A quadrilateral in the magnetic field B = 4

The vertices are (0, 0), (2, 0), (3, 2) and (0, 2). Bound the lowest eigenvalue λ₁ of the continuum (−i∇ − A)², with curl A = B and hard walls.

Bounds, including that on |A|, are rounded outwards (lower ones down, upper ones up). Percentages come from the printed bounds.

The flux is 4×5/2π = 3.18 quanta. Take A = B(−0.6y + 0.6, 0.4x − 0.6).

corner | A/B | squared
(0, 0) | (0.6, −0.6) | 0.72
(2, 0) | (0.6, 0.2) | 0.4
(3, 2) | (−0.6, 0.6) | 0.72
(0, 2) | (−0.6, −0.6) | 0.72

So |A| ≤ 0.849B, and by the triangle inequality no √λₙ moves faster than 0.849 per unit of B. If the bound so carried for level n exceeds Ritz value n − 1, Lehmann–Goerisch restores tight lower bounds below n. Each step thus spends at least one level. At B = 0, where Lehmann–Goerisch starts the chain from Liu's bound on a higher level, 4.1461 ≤ λ₁ ≤ 4.1462. Each row carries one bound to the next field, checks it against the Ritz value below it, and encloses λ₁ there.

at the old B | new B | carried bound | Ritz | λ₁
λ₂₁ ≥ 65.08 | 0.06 | (√65.08 − 0.05094)² ≥ 64.26 | λ₂₀ ≤ 63.45 | 4.146 to 4.147
λ₂₀ ≥ 62.86 | 0.08 | (√62.86 − 0.01698)² ≥ 62.59 | λ₁₉ ≤ 59.69 | 4.146 to 4.147
λ₁₈ ≥ 58.37 | 0.26 | (√58.37 − 0.15282)² ≥ 56.05 | λ₁₇ ≤ 54.34 | 4.151 to 4.152
λ₁₇ ≥ 53.86 | 0.32 | (√53.86 − 0.05094)² ≥ 53.11 | λ₁₆ ≤ 52.24 | 4.153 to 4.154
λ₁₆ ≥ 51.74 | 0.64 | (√51.74 − 0.27168)² ≥ 47.90 | λ₁₅ ≤ 47.34 | 4.177 to 4.178
λ₁₅ ≥ 47.02 | 0.82 | (√47.02 − 0.15282)² ≥ 44.94 | λ₁₄ ≤ 44.48 | 4.197 to 4.198
λ₁₄ ≥ 44.09 | 0.9 | (√44.09 − 0.06792)² ≥ 43.19 | λ₁₃ ≤ 42.81 | 4.207 to 4.208
λ₁₃ ≥ 42.49 | 0.98 | (√42.49 − 0.06792)² ≥ 41.60 | λ₁₂ ≤ 41.41 | 4.218 to 4.219
λ₁₂ ≥ 41.12 | 1.26 | (√41.12 − 0.23772)² ≥ 38.12 | λ₁₁ ≤ 37.82 | 4.266 to 4.267
λ₁₁ ≥ 37.50 | 1.74 | (√37.50 − 0.40752)² ≥ 32.67 | λ₁₀ ≤ 32.54 | 4.374 to 4.375
λ₁₀ ≥ 32.24 | 1.78 | (√32.24 − 0.03396)² ≥ 31.85 | λ₉ ≤ 31.70 | 4.384 to 4.385
λ₉ ≥ 31.49 | 2.26 | (√31.49 − 0.40752)² ≥ 27.08 | λ₈ ≤ 26.92 | 4.528 to 4.529
λ₈ ≥ 26.76 | 2.34 | (√26.76 − 0.06792)² ≥ 26.06 | λ₇ ≤ 25.83 | 4.556 to 4.557
λ₇ ≥ 25.79 | 2.8 | (√25.79 − 0.39054)² ≥ 21.97 | λ₆ ≤ 21.76 | 4.729 to 4.730
λ₆ ≥ 21.72 | 3.2 | (√21.72 − 0.3396)² ≥ 18.66 | λ₅ ≤ 18.50 | 4.902 to 4.903
λ₅ ≥ 18.46 | 3.62 | (√18.46 − 0.35658)² ≥ 15.52 | λ₄ ≤ 15.45 | 5.106 to 5.107
λ₄ ≥ 15.42 | 4 | (√15.42 − 0.32262)² ≥ 12.99 | λ₃ ≤ 12.16 | 5.31015 to 5.31018

After 17 steps with 461 quintic functions (6.4 s), 5.31015 ≤ λ₁ ≤ 5.31018, a width of 0.0026% of the magnetic shift, which is about 5.31018 − 4.1461 = 1.16408. Also 8.060 ≤ λ₂ ≤ 8.061 and 12.15 ≤ λ₃ ≤ 12.16. The Landau bound λ₁ ≥ B reaches 75% of λ₁, and the diamagnetic bound, which is the field-free 4.1461, reaches 78%. Uncertified, the field-free state has the position covariance C ≈ [0.200, 0.013; 0.013, 0.130], so its shift B² det C/tr C ≈ 1.25 in the best linear gauge is 1.07 times the true one.